Relaxation rate of the Fredrickson–Andersen chain with additive rates

In equilibrium the sites of an infinite chain independently hold 0 or 1, with probabilities 1/2 and 1/2. Site i is redrawn at a rate equal to the number of the sets {i − 1} and {i + 1} that hold only 1's. Bound the generator's gap Δ.

All bounds are rounded outwards (lower ones down, upper ones up). The percentage width comes from the printed bounds.

Minus the generator is H = Σhᵢ, where hᵢ = g(1 − average over site i), and the rate g depends on the context, which is written with a dot for that site. A site with 1 on its right is always mobile, so that string can spread to free any site, and only constants are invariant.

On 2 free sites (in parentheses) between fixed ones, the nonzero blocks of H are
0(00,01,10,11)1 (and 1 more with this spectrum): [[1,−1,0,0], [−1,2,0,−1], [0,0,2,−2], [0,−1,−2,3]]/2, characteristic polynomial x(4x³ − 16x² + 17x − 4), eigenvalues 0, 0.329, 1.26, 2.41
0(01,10,11)0: [[1,0,−1], [0,1,−1], [−1,−1,2]]/2, eigenvalues 0, 1/2, 3/2
1(00,01,10,11)1: [[2,−1,−1,0], [−1,3,0,−2], [−1,0,3,−2], [0,−2,−2,4]]/2, characteristic polynomial x(2x − 3)(2x² − 9x + 8), eigenvalues 0, (9 − √17)/4, 3/2, (9 + √17)/4

On 3 free sites, the slowest blocks of H are
0(000,001,010,011,100,101,110,111)1 (and 1 more with this spectrum): [[1,−1,0,0,0,0,0,0], [−1,2,0,−1,0,0,0,0], [0,0,3,−2,0,0,−1,0], [0,−1,−2,4,0,0,0,−1], [0,0,0,0,2,−1,−1,0], [0,0,0,0,−1,3,0,−2], [0,0,−1,0,−1,0,4,−2], [0,0,0,−1,0,−2,−2,5]]/2, characteristic polynomial x(2x² − 8x + 7)(4x⁵ − 32x⁴ + 86x³ − 96x² + 42x − 5), eigenvalues 0, 0.186, 0.671, (4 − √2)/2, 1.35, …
0(001,010,011,100,101,110,111)0: [[1,0,−1,0,0,0,0], [0,2,−1,0,0,−1,0], [−1,−1,3,0,0,0,−1], [0,0,0,1,0,−1,0], [0,0,0,0,2,0,−2], [0,−1,0,−1,0,3,−1], [0,0,−1,0,−2,−1,4]]/2, characteristic polynomial x(2x² − 4x + 1)(4x⁴ − 24x³ + 46x² − 32x + 7), eigenvalues 0, (2 − √2)/2, 0.424, 0.745, (2 + √2)/2, …

Upper bounds. A test function Σₓe^(ikx)uₓ gives Δ ≤ f/S, its Dirichlet form over its variance, per site. Below, [w] is 1 where the string w occurs and 0 elsewhere. For u = [000000] at k = 0, f sums probability × rate × |change|² over one direction of each move that contributes: 00000(1→0)1 1/128 × 1/2 × 1; 1(1→0)00000 1/128 × 1/2 × 1. S is the Fourier sum of the covariances at all distances. The best few distinct bounds from each length of string, with k the best multiple of π/2 or π/3 for each u:
u | mean | covariance at distance 0, 1, … | k | S | f | Δ ≤
[0] | 1/2 | 1/4 | 0 | 1/4 | 1/4 | 1
[00] | 1/4 | 3/16, 1/16 | 0 | 5/16 | 1/8 | 2/5
[01] | 1/4 | 3/16, −1/16 | π | 5/16 | 3/8 | 6/5
[000] | 1/8 | 7/64, 3/64, 1/64 | 0 | 15/64 | 1/16 | 4/15
[001] | 1/8 | 7/64, −1/64, −1/64 | π/3 | 7/64 | 3/32 | 6/7
[0000] | 1/16 | 15/256, 7/256, 3/256, 1/256 | 0 | 37/256 | 1/32 | 8/37
[00000] | 1/32 | 31/1024, 15/1024, 7/1024, 3/1024, … | 0 | 83/1024 | 1/64 | 16/83
[000000] | 1/64 | 63/4096, 31/4096, 15/4096, 7/4096, … | 0 | 177/4096 | 1/128 | 32/177
Optimizing u on 2, 3, 7, 9 sites (2, 4, 64, 256 parameters, 0.3 s) gives Δ ≤ 0.382, 0.236, 0.124, 0.110 at k = 0.

Lower bounds. Let εₘ be the least nonzero level of m consecutive terms with the worst fixed boundary. Terms more than 1 apart commute, so their products are ≥ 0, and ‖h‖ ≤ 2. Squaring the block and adding its translates, as Knabe did, then gives Δ ≥ (mεₘ − 2)/(m − 1), which no length below makes positive. More flexibly, a semidefinite program makes Σᵢⱼhᵢhⱼ/(m − |i − j|) − γΣhᵢ/m + Y⊗1 − 1⊗Y ≥ 0 on the block, where Y acts on the excited states of m − 1 terms, within each class of strings that they connect. Over all translates Y cancels and only distant products are missing, so H² ≥ γH and Δ ≥ γ.
m | largest matrix | εₘ ≥ | that boundary | unknowns in Y | γ | seconds
2 | 4 | 0.3285 | 0…1 | 3 | fails (≈ −0.41) | <0.01
3 | 8 | 0.1855 | 0…1 | 21 | 0.00987 | 0.02
4 | 16 | 0.1295 | 0…1 | 105 | 0.0337 | 0.03
5 | 32 | 0.1012 | 0…1 | 465 | 0.0363 | 0.09
6 | 64 | 0.0846 | 0…1 | 1953 | 0.0370 | 2
7 | 128 | 0.0740 | 0…1 | 8001 | 0.0373 | 52
8 | 256 | 0.0668 | 0…1 | – | not run | 0.1

What mattered at m = 6. Each version of that inequality is limited by a worst block state (uncertified), whose products at distance 0, 1, … add up to about the best γ, in units of its energy. With Y = 0 it has 6, 19, 25, 25, 19, 6% of its energy on successive terms (averaged over degenerate states), whereas Y forces equal shares.
version | % of its energy in the leading contexts | products by distance | γ
Y = 0 | 0·1: 47, 1·0: 47, 1·1: 6 | 1.058, −1.234, 0.083, 0.003, 0.0002, ≈0 | none
no products beyond distance 1 | 0·1: 44, 1·0: 44, 1·1: 12 | 1.120, −1.221 | none
full | 0·1: 48, 1·0: 48, 1·1: 4 | 1.0428, −1.0714, 0.0641, 0.0014, 0.0001, ≈0 | 0.0370

So 0.0373 ≤ Δ ≤ 0.110, a width of 66% of the upper bound.